Density-matrix bounds for the borylmethyl radical (H₂BCH₂) as it twists about B–C, (3e, 4o)

The model geometry is planar C2v, with these bond lengths in Å: B–C 1.54; C–H1, C–H2 1.09; B–H3, B–H4 1.20. Angles: H1–C–B 123°, H3–B–C 120°. From there the two halves turn rigidly about B–C, until the dihedral H1–C–B–H3 is θ = 0°, 20°, 40°, 55°, 70°, 80° and 90°. At each point H is the Coulomb Hamiltonian of 3 electrons in the 4 natural orbitals of a ²B CASSCF/cc-pVDZ solution, with 6 inner orbitals (4 a, 2 b) kept full. This finite model is defined by its integrals in double precision, and its lower bounds say nothing about the continuum.

Orbitals at 0° (C2 labels; main atomic weights):
1 (a): σ(B–C); C 2p 40%, B 2p 31%
2 (b): π(B–C); C 2p 79%, B 2p 20%
3 (a): σ*(B–C); B 2p 32%, B 2s 24%, C 2p 20%
4 (b): π*(B–C); B 2p 60%, C 2p 19%, non-valence 21%

E(θ) is H's lowest doublet eigenvalue, in millihartree (mEh) from −64.826 hartree. The correlation energy will mean its depth below Φ, the high-spin determinant of these orbitals with most weight in that state. How do the lower bounds hold up along this path, and what do they prove about its shape?

Energy bounds are rounded outwards (lower ones down, upper ones up). The gaps and percentages that follow come from the printed numbers, and are rounded up where marked ≤.

⟨H⟩ is linear in the one- and two-electron density matrices (the moments), so its minimum under conditions that every state obeys is a lower bound, here certified in interval arithmetic. The minimizing moments are called the optimum. With annihilators a, occupations n = a†a and their total N, ⟨B†B⟩ ≥ 0 for any linear combination B of monomials aa (D), a†a† (Q) or a†a (G). For aaa (T1) or a†aa (T2), the three-electron terms cancel in ⟨B†B + BB†⟩ ≥ 0. With S_z = S = 1/2, the sum rules are ⟨X(N↑ − 2)⟩ = ⟨X(N↓ − 1)⟩ = ⟨XS₊⟩ = 0 for X = 1 or a†a.

Full CI gives the trial state Ψ (²B), which is numerically exact, so the gaps below are the lower bounds' own slack.
θ | natural occupations | weight of Φ | correlation energy | E ≤
0° | 1.98 0.99 0.02 0.01 | 0.99 | 20.9 | −20.770
20° | 1.98 0.99 0.02 0.01 | 0.99 | 20.7 | −19.309
40° | 1.98 0.99 0.02 0.01 | 0.99 | 20.1 | −14.865
55° | 1.98 1.00 0.02 0.01 | 0.99 | 19.3 | −9.949
70° | 1.98 1.00 0.02 0.00 | 0.99 | 18.4 | −4.956
80° | 1.98 1.00 0.01 0.00 | 0.99 | 17.9 | −2.603
90° | 1.99 1.00 0.01 0.00 | 0.99 | 17.7 | −1.738

Lower bounds, with each gap as a share of the correlation energy:
θ | DQ | DQG | DQG+T1 | DQG+T1+T2
0° | −42.2 (103%) | −20.919 (0.71%) | −20.771 (≤ 0.0048%) | −20.771 (≤ 0.0048%)
20° | −40.3 (101%) | −19.454 (0.70%) | −19.310 (≤ 0.0049%) | −19.310 (≤ 0.0049%)
40° | −34.50 (98%) | −14.998 (0.66%) | −14.866 (≤ 0.0050%) | −14.866 (≤ 0.0050%)
55° | −27.82 (93%) | −10.064 (0.60%) | −9.950 (≤ 0.0052%) | −9.950 (≤ 0.0052%)
70° | −20.51 (85%) | −5.047 (0.49%) | −4.957 (≤ 0.0055%) | −4.957 (≤ 0.0055%)
80° | −16.78 (79%) | −2.679 (0.42%) | −2.604 (≤ 0.0056%) | −2.604 (≤ 0.0056%)
90° | −15.35 (77%) | −1.808 (0.40%) | −1.739 (≤ 0.0057%) | −1.739 (≤ 0.0057%)
mean seconds | 0.06 | 0.1 | 0.1 | 0.3

Next is the DQG optimum, uncertified. An eigenvalue is the least value of a condition's mean square over B with coefficients of norm 1 (– if above −10⁻⁵).
θ | DQG gap | largest difference from Ψ's occupations | T1 eigenvalue | T2 eigenvalue | gap closed by T1
0° | 0.149 | 0.0003 | −0.00014 | −0.00017 | 99.3%
20° | 0.145 | 0.0003 | −0.00014 | −0.00017 | 99.3%
40° | 0.133 | 0.0003 | −0.00013 | −0.00017 | 99.2%
55° | 0.115 | 0.0003 | −0.00011 | −0.00016 | 99.1%
70° | 0.091 | 0.0002 | −0.00009 | −0.00012 | 99%
80° | 0.076 | 0.0002 | −0.00007 | −0.00009 | 99%
90° | 0.070 | 0.0001 | −0.00007 | −0.00008 | 99%

At 0°, where the DQG gap is largest in mEh, Ψ has the leading weights |2100⟩ 0.988, |1011⟩ 0.0060, |0120⟩ 0.0049 (digits are occupations of that point's natural orbitals, in order). The DQG optimum violates T1, for example on orbitals 1 [σ(B–C)], 2 [π(B–C)], 3 [σ*(B–C)] and 4 [π*(B–C)]. Take B₁ = a₄↑a₃↓a₃↑, B₂ = a₃↑a₂↑a₁↓ and B₃ = a₃↓a₂↑a₁↑ (braces are anticommutators).
rounded mean of | Ψ | DQG
{B₁†, B₁} = n₃↑n₃↓n₄↑ + (1−n₃↑)(1−n₃↓)(1−n₄↑) = 1 − n₃↑ − n₃↓ − n₄↑ + n₃↑n₃↓ + n₃↑n₄↑ + n₃↓n₄↑ | 0.98831 | 0.98818
{B₂†, B₂} = n₁↓n₂↑n₃↑ + (1−n₁↓)(1−n₂↑)(1−n₃↑) | 0.00389 | 0.00395
{B₃†, B₃} = n₁↑n₂↑n₃↓ + (1−n₁↑)(1−n₂↑)(1−n₃↓) | 0.00190 | 0.00195
{B₁†, B₂} = [n₃↑ + (1−n₃↑)]a†₃↓a†₄↑a₂↑a₁↓ = a†₃↓a†₄↑a₂↑a₁↓ | 0.06138 | 0.06226
{B₁†, B₃} = −[n₃↓ + (1−n₃↓)]a†₃↑a†₄↑a₂↑a₁↑ = −a†₃↑a†₄↑a₂↑a₁↑ | −0.04236 | −0.04339
{B₂†, B₃} = [n₂↑ + (1−n₂↑)]a†₁↓a†₃↑a₃↓a₁↑ = a†₁↓a†₃↑a₃↓a₁↑ | −0.00255 | −0.00259
For B = B₁ − 10B₂ + 9B₃, the last column gives ⟨B†B + BB†⟩ = 0.98818 + 100×0.00395 + 81×0.00195 − 20×0.06226 − 18×0.04339 + 180×0.00259 = −0.01889, against 0.00013 in Ψ. Alone, this 3×3 block gives E ≥ −20.846, closing 49% of the gap.

At 90°, Ψ has the leading weights |2100⟩ 0.990, |0120⟩ 0.0051, |1011⟩ 0.0030. The DQG optimum violates T1, for example on orbitals 1 [σ(B–C)], 2 [C 2p], 3 [σ*(B–C)] and 4 [outer C p]. Take B₁ = a₄↑a₃↓a₃↑, B₂ = a₃↑a₂↑a₁↓ and B₃ = a₃↓a₂↑a₁↑.
rounded mean of | Ψ | DQG
{B₁†, B₁} = n₃↑n₃↓n₄↑ + (1−n₃↑)(1−n₃↓)(1−n₄↑) = 1 − n₃↑ − n₃↓ − n₄↑ + n₃↑n₃↓ + n₃↑n₄↑ + n₃↓n₄↑ | 0.99033 | 0.99030
{B₂†, B₂} = n₁↓n₂↑n₃↑ + (1−n₁↓)(1−n₂↑)(1−n₃↑) | 0.00211 | 0.00213
{B₃†, B₃} = n₁↑n₂↑n₃↓ + (1−n₁↑)(1−n₂↑)(1−n₃↓) | 0.00116 | 0.00118
{B₁†, B₂} = [n₃↑ + (1−n₃↑)]a†₃↓a†₄↑a₂↑a₁↓ = a†₃↓a†₄↑a₂↑a₁↓ | −0.04307 | −0.04359
{B₁†, B₃} = −[n₃↓ + (1−n₃↓)]a†₃↑a†₄↑a₂↑a₁↑ = −a†₃↑a†₄↑a₂↑a₁↑ | 0.03002 | 0.03071
{B₂†, B₃} = [n₂↑ + (1−n₂↑)]a†₁↓a†₃↑a₃↓a₁↑ = a†₁↓a†₃↑a₃↓a₁↑ | −0.00106 | −0.00108
For B = B₁ + 13B₂ − 13B₃, the last column gives ⟨B†B + BB†⟩ = 0.99030 + 169×0.00213 + 169×0.00118 − 26×0.04359 − 26×0.03071 + 338×0.00108 = −0.01707, against 0.00090 in Ψ. Alone, this 3×3 block gives E ≥ −1.768, closing 57% of the gap.

One point's lower bound and another's upper bound enclose E(90°) − E(0°), which the trial energies put at 19.032.
conditions | at least | at most | width over that
DQG | −1.808 − (−20.770) = 18.962 | −1.738 − (−20.919) = 19.181 | 1.2%
DQG+T1 | −1.739 − (−20.770) = 19.031 | −1.738 − (−20.771) = 19.033 | 0.011%
DQG+T1+T2 | −1.739 − (−20.770) = 19.031 | −1.738 − (−20.771) = 19.033 | 0.011%
DQG proves that 0° is the lowest of these points in this orbital space, whereas DQ cannot rule out 20°, 40° or 55°.